4 fermions (2 up, 2 down) with linear attraction and Coulomb repulsion in 2D

In the 2D continuum (ħ = 1), 4 fermions (2 up, 2 down) have H = Σ pᵢ²/2 + Σ (1/rᵢⱼ + rᵢⱼ), with 6 pairs. Bound the lowest energy E at zero total momentum.

Final and intermediate bounds are rounded outwards (lower ones down, upper ones up), with their coefficients rounded in the safe direction. Gaps come from the printed numbers.

1. Hall and Post's identity. At zero total momentum Σ pᵢ² = Σ (pᵢ − pⱼ)²/4, so H is 1/2 of a sum over pairs of h = −∇² + 2/r + 2r. Total spin at least 0 makes at least 3·4·2/8 = 3 of the 6 pairs triplets on average, and those are odd in r. Odd levels lie higher, so that least number is the worst case.

2. A Coulomb envelope. Positive powers of r are convex in 1/r, so they lie above their tangents, and −∇² − g/r ≥ −g²/(2ℓ + 1)² at angular momentum ℓ.
Touching at r = 1.1, h ≥ −∇² + 4.4 − 0.42/r ≥ 4.4 − 0.42²/1 = 4.2236 for even pairs.
Touching at r = 1.56, h ≥ −∇² + 6.24 − 2.8672/r ≥ 6.24 − 2.8672²/9 ≥ 5.3265 for odd pairs.
So E ≥ (3/2)·4.2236 + (3/2)·5.3265 ≥ 14.325.

3. Local energies. If φu > 0 and Q = r(h − ε)(φu)/φ ≥ 0, then h ≥ ε at that angular momentum, by Barta's inequality. The polynomial u is the series solution of Q = 0, cut off and rounded down.
Even pairs are lowest at ℓ = 0.
ε = 4.5, φ = exp(−r): Q = −ru″ − (1 − 2r)u′ + (3 − 5.5r + 2r²)u.
Then u = 1 + 3r gives Q ≥ 9.5r − 14.5r² + 6r³ ≥ 0, as 14.5² ≤ 4·9.5·6.
ε = 4.8, φ = exp(−1.4r): Q = −ru″ − (1 − 2.8r)u′ + (3.4 − 6.76r + 2r²)u.
Then u = 1 + 3.4r + 3.5r² gives Q ≥ 0.32r + 10.5r² − 16.9r³ + 7r⁴ ≥ 0, as 16.9² ≤ 4·10.5·7.
ε = 5.02, φ = exp(−2r): Q = −ru″ − (1 − 4r)u′ + (4 − 9.02r + 2r²)u.
Then u = 1 + 4r + 5.7r² + 3.8r³ gives Q ≥ 0.18r + 0.12r² + 17.3r³ − 22.9r⁴ + 7.6r⁵ ≥ 0, as 22.9² ≤ 4·17.3·7.6.
Odd pairs are lowest at ℓ = 1.
ε = 5.5, φ = r·exp(−1.5r): Q = −ru″ − (3 − 3r)u′ + (6.5 − 7.75r + 2r²)u.
Then u = 1 + 2.1r gives Q ≥ 0.2 + 12.2r − 14.3r² + 4.2r³ ≥ 0, as 14.3² ≤ 4·12.2·4.2.
ε = 5.79, φ = r·exp(−2.1r): Q = −ru″ − (3 − 4.2r)u′ + (8.3 − 10.2r + 2r²)u.
Then u = 1 + 2.76r + 3.03r² + 1.62r³ gives Q ≥ 0.02 + 0.06r + 0.149r² + 8.472r³ − 10.47r⁴ + 3.24r⁵ ≥ 0, as 10.47² ≤ 4·8.472·3.24.
ε = 5.87, φ = r·exp(−2.5r): Q = −ru″ − (3 − 5r)u′ + (9.5 − 12.12r + 2r²)u.
Then u = 1 + 3.16r + 4.21r² + 3.05r³ + 1.25r⁴ gives Q ≥ 0.02 + 0.02r + 0.0458r² + 0.0198r³ + 8.329r⁴ − 9.05r⁵ + 2.5r⁶ ≥ 0, as 9.05² ≤ 4·8.329·2.5.
The first polynomials give E ≥ (3/2)·4.5 + (3/2)·5.5 = 15, and the last E ≥ (3/2)·5.02 + (3/2)·5.87 = 16.335.

4. A trial state. Fill the unit oscillator's orbitals, labelled by right and left circular quanta: (0,0) (1,0) for both spins. The pair distribution follows from the form factors ⟨a|e^(ik·r)|b⟩, quoted without e^(−x/2), where x = k²/2. Each mode contributes the Laguerre polynomial Lₙ(y) on the diagonal, and the squared modulus (m!/n!)y^(n−m)[Lₘ^(n−m)(y)]² between m < n quanta, with y = x/2. The squared form factors between different orbitals are x/2 for (0,0)(1,0).
The diagonal form factors sum to 4 − x, whose square is 16 − 8x + x².
Exchange removes the sum of all squared moduli, 2 + x²/4 (each spin).
Halving the rest, Σ⟨e^(ik·rᵢⱼ)⟩ = (6 − 4x + x²/4)e^(−x). By Fourier transformation, xʲe^(−x) adds to ⟨rˢ⟩ the Gaussian's value times (−s/2)(1 − s/2)…(j − 1 − s/2).
In Σ⟨1/rᵢⱼ⟩ the powers of x count as 1, 1/2, 3/4 times √(π/2), which gives (6 − 2 + 3/16)·√(π/2) ≤ 5.2483.
In Σ⟨rᵢⱼ⟩ the powers of x count as 1, −1/2, −1/4 times √(π/2), which gives (6 + 2 − 1/16)·√(π/2) ≤ 9.9482.
No particle can lose a quantum, so the centre of mass is in its ground state, and the relative motion has the oscillator energy 2 + 3 = 5, half of it kinetic.

5. The upper bound. Stretching that state by t gives ⟨H⟩ ≤ 5/(2t²) + 5.2483/t + 9.9482t. At t = 1.01, E ≤ 17.695.

Result: 16.335 ≤ E ≤ 17.695. Relative to the trial state's kinetic energy, (5/2)/1.01² ≈ 2.45, the gaps are 138% (Coulomb envelope), 110% (first polynomial) and 55.5% (last polynomial). The pair's numerical solution, which guided each ε, would give 16.836 (uncertified).

Second case. 4 fermions (2 up, 2 down) have H = Σ pᵢ²/2 + Σ (2/rᵢⱼ + rᵢⱼ), with 6 pairs.

1. Hall and Post's identity. At zero total momentum Σ pᵢ² = Σ (pᵢ − pⱼ)²/4, so H is 1/2 of a sum over pairs of h = −∇² + 4/r + 2r. Total spin at least 0 makes at least 3·4·2/8 = 3 of the 6 pairs triplets on average, and those are odd in r.

2. A Coulomb envelope.
Touching at r = 1.47, h ≥ −∇² + 5.88 − 0.3218/r ≥ 5.88 − 0.3218²/1 ≥ 5.7764 for even pairs.
Touching at r = 1.8, h ≥ −∇² + 7.2 − 2.48/r ≥ 7.2 − 2.48²/9 ≥ 6.5166 for odd pairs.
So E ≥ (3/2)·5.7764 + (3/2)·6.5166 ≥ 18.439.

3. Local energies.
Even pairs are lowest at ℓ = 0.
ε = 6.0, φ = exp(−r): Q = −ru″ − (1 − 2r)u′ + (5 − 7r + 2r²)u.
Then u = 1 + 5r gives Q ≥ 28r − 33r² + 10r³ ≥ 0, as 33² ≤ 4·28·10.
ε = 6.3, φ = exp(−1.3r): Q = −ru″ − (1 − 2.6r)u′ + (5.3 − 7.99r + 2r²)u.
Then u = 1 + 5.3r + 8.4r² gives Q ≥ 0.28r + 47.8r² − 56.6r³ + 16.8r⁴ ≥ 0, as 56.6² ≤ 4·47.8·16.8.
ε = 6.46, φ = exp(−1.7r): Q = −ru″ − (1 − 3.4r)u′ + (5.7 − 9.35r + 2r²)u.
Then u = 1 + 5.7r + 10.6r² + 9.02r³ gives Q ≥ 0.12r + 0.025r² + 55.70r³ − 63.14r⁴ + 18.04r⁵ ≥ 0, as 63.14² ≤ 4·55.70·18.04.
Odd pairs are lowest at ℓ = 1.
ε = 6.6, φ = r·exp(−r): Q = −ru″ − (3 − 2r)u′ + (7 − 7.6r + 2r²)u.
Then u = 1 + 2.3r gives Q ≥ 0.1 + 13.1r − 15.5r² + 4.6r³ ≥ 0, as 15.5² ≤ 4·13.1·4.6.
ε = 6.8, φ = r·exp(−1.6r): Q = −ru″ − (3 − 3.2r)u′ + (8.8 − 9.36r + 2r²)u.
Then u = 1 + 2.9r + 3.1r² gives Q ≥ 0.1 + 0.64r + 21.9r² − 23.3r³ + 6.2r⁴ ≥ 0, as 23.3² ≤ 4·21.9·6.2.
ε = 6.98, φ = r·exp(−2r): Q = −ru″ − (3 − 4r)u′ + (10 − 10.98r + 2r²)u.
Then u = 1 + 3.333r + 4.460r² + 3.045r³ gives Q ≥ 0.001 + 0.002r + 0.00866r² + 24.685r³ − 24.515r⁴ + 6.09r⁵ ≥ 0, as 24.515² ≤ 4·24.685·6.09.
The first polynomials give E ≥ (3/2)·6.0 + (3/2)·6.6 = 18.9, and the last E ≥ (3/2)·6.46 + (3/2)·6.98 = 20.16.

4. A trial state. As in the last case.

5. The upper bound. Stretching that state by t gives ⟨H⟩ ≤ 5/(2t²) + 10.497/t + 9.9482t. At t = 1.21, E ≤ 22.421.

Result: 20.16 ≤ E ≤ 22.421. Relative to the trial state's kinetic energy, (5/2)/1.21² ≈ 1.71, the gaps are 233% (Coulomb envelope), 206% (first polynomial) and 132% (last polynomial). The pair's numerical solution would give 20.935 (uncertified).